Ground-state bootstrap of coupled anharmonic modes

On the whole of ℝ², with ħ = 1, H = ½(p_x² + p_y²) + V and
  V = −0.5x² + 0.25x⁴ − 2y² + y⁴ − 0.5x²y − 0.5xy².
Bound the ground energy E₀ on both sides.

Bounds, including derived ones, are rounded outwards (lower ones down, upper ones up). Widths, growth factors and percentages come from the printed numbers, and keep two significant digits.

The partial derivatives of V are
  V_x = x³ − xy − 0.5y² − x
  V_y = 4y³ − 0.5x² − xy − 4y
Stationarity, ⟨[H, O]⟩ = 0, gives
  O = xp_x: ⟨p_x²⟩ = ⟨x⁴⟩ − ⟨x²y⟩ − 0.5⟨xy²⟩ − ⟨x²⟩
  O = yp_y: ⟨p_y²⟩ = 4⟨y⁴⟩ − 0.5⟨x²y⟩ − ⟨xy²⟩ − 4⟨y²⟩
  O = p_x: ⟨x³⟩ − ⟨xy⟩ − 0.5⟨y²⟩ − ⟨x⟩ = 0
  O = p_y: 4⟨y³⟩ − 0.5⟨x²⟩ − ⟨xy⟩ − 4⟨y⟩ = 0
So E₀ = ⟨ε⟩, with ε = 0.75x⁴ + 3y⁴ − 1.25x²y − 1.25xy² − x² − 4y².

Every state has ⟨O†O⟩ ≥ 0, and the ground state also has ⟨O†[H, O]⟩ ≥ 0, as O cannot lower its energy. For O = ∂_x + W, with a polynomial W, these are ⟨P⟩ ≥ 0 and ⟨N⟩ ≥ 0, where
  P = xV_x + W² − W_x, N = ½V_xx − 2WV_x + 0.5|∇W|², and likewise in the other variables.

From below:
  O = ∂_x − 0.5 + 0.2x − 0.4y + 0.5x² − 0.2y²: P₁ = 1.25x⁴ − 0.2x²y² + 0.04y⁴ + 0.2x³ − 1.4x²y − 0.58xy² + 0.16y³ − 1.46x² − 0.16xy + 0.36y² − 1.2x + 0.4y + 0.05
  O = ∂_y − 0.3 + 0.5y − 0.4x² + 0.6y²: P₂ = 0.16x⁴ − 0.48x²y² + 4.36y⁴ − 0.9x²y − xy² + 0.6y³ + 0.24x² − 4.11y² − 1.5y − 0.41
  ε − 0.5P₁ − 0.5P₂ = 0.045x⁴ + 0.34x²y² + 0.8y⁴ − 0.1x³ − 0.1x²y − 0.46xy² − 0.38y³ − 0.39x² + 0.08xy − 2.125y² + 0.6x + 0.55y + 0.18
This equals −1.38 + vᵀGv, where the positive pivots of G's Gaussian elimination show that it is a sum of squares:
  v = (y², x², y, x, 1), G = [0.8, 0.17, −0.19, −0.23, −1.1; 0.17, 0.045, −0.05, −0.05, −0.24; −0.19, −0.05, 0.075, 0.04, 0.275; −0.23, −0.05, 0.04, 0.09, 0.3; −1.1, −0.24, 0.275, 0.3, 1.56], pivots ≈ 0.80, 0.0089, 0.019, 0.011, 0.029
Hence E₀ ≥ −1.38.

From above:
  O = ∂_x + 1.6x: N₃ = −3.2x⁴ + 3.2x²y + 1.6xy² + 4.7x² − 0.5y + 0.78
  O = ∂_y + 2.3y: N₄ = −18.4y⁴ + 2.3x²y + 4.6xy² + 24.4y² − 0.5x + 0.645
  −ε − 0.278N₃ − 0.164N₄ − 0.116V_x + 0.002V_y = 0.1396x⁴ + 0.0176y⁴ − 0.116x³ − 0.0168x²y + 0.0508xy² + 0.008y³ − 0.3076x² + 0.114xy + 0.0564y² + 0.198x + 0.131y − 0.32262
This equals −0.6 + vᵀGv:
  v = (y², xy, x², y, x, 1), G = [0.0176, 0, −0.014, 0.004, 0.003, 0.007; 0, 0.028, 0, 0.0224, 0.023, 0.021; −0.014, 0, 0.1396, −0.0314, −0.058, −0.18; 0.004, 0.0224, −0.0314, 0.0424, 0.036, 0.0655; 0.003, 0.023, −0.058, 0.036, 0.0524, 0.099; 0.007, 0.021, −0.18, 0.0655, 0.099, 0.27738], pivots ≈ 0.018, 0.028, 0.13, 0.017, 0.0076, 0.017
Hence E₀ ≤ 0.6.

Give weight 1 to x and y and weight 2 to each momentum. Both conditions, for all O up to a total weight, and stationarity, for products of two such O, form a semidefinite program in the moments. Its least and greatest ⟨H⟩ bound E₀, and its duals are checked exactly. The width between the bounds is relative to the zero-point energy, E₀ − min V ≈ 2.72.

constraints | free moments | lower | upper | width | seconds
⟨V⟩ with position moments only | 14 | −3.1979 | none | — | 0.01
weight 2, without ⟨O†[H, O]⟩ ≥ 0 | 11 | −1.32 | none | — | 0.02
weight 2 (8 operators) | 17 | −1.32 | 0.53 | 0.68 | 0.02
weight 3 (16 operators) | 35 | −0.570 | 0.28 | 0.31 | 0.07
weight 4 (30 operators) | 52 | −0.4834 | −0.35 | 0.049 | 0.4
weight 5 (50 operators) | 85 | −0.481625 | −0.4787 | 0.0011 | 2
weight 6 (80 operators) | 115 | −0.48159561 | −0.481578 | 6.5×10⁻⁶ | 13
weight 7 (120 operators) | 167 | −0.48159499 | −0.48159486 | 4.8×10⁻⁸ | 68

Trial states give E₀ ≤ −0.403 (Hartree product) and E₀ ≤ −0.48159497 (44 oscillator states a variable). The bootstrap's upper bound passes the first at weight 5.

With constraints left out at weight 5, each bound's distance from the opposite end of the best interval, [−0.48159499, −0.48159497], grows by the factor in brackets:

restriction | lower | upper
momenta appear in no product | −0.505 (×780) | 0.41 (×310)
no product of two momenta | −0.48219 (×20) | −0.29 (×66)
⟨O†[H, O]⟩ ≥ 0 only to weight 4, stationarity kept | −0.4834 (×60) | −0.35 (×45)
⟨O†O⟩ only to weight 4 | −0.48230 (×23) | −0.457 (×8.5)
no O of weight 5 acts on y | −0.4827 (×37) | −0.407 (×26)

The same constraints bound other means. The further columns are uncertified.

mean of | certified at weight 5 | a loose optimum at weight 2, without ⟨O†[H, O]⟩ ≥ 0 | Hartree product state
x | [1.1821, 1.1892] | 0.64 | 1.26
y | [0.9175, 0.9256] | 0.13 | 0.99
x² | [1.824, 1.836] | 1.36 | 1.91
y² | [1.1443, 1.1509] | 1.30 | 1.19
xy | [1.199, 1.212] | 0.79 | 1.24
x⁴ | [5.271, 5.312] | 3.38 | 5.43
p_x² | [0.8054, 0.8115] | 0.45 | 0.89

The covariance of x and y is in [0.098, 0.128], so they are correlated. A Gaussian with variances 0.25 and 0.16, centred at (1.3, 1), gives E₀ ≤ −0.301, above the best upper bound by 6.6% of the zero-point energy. The harmonic approximation min V + ½Σω, with min V ≈ −3.198 and ω ≈ 2.27, 3.94, gives −0.093, which is provably too high.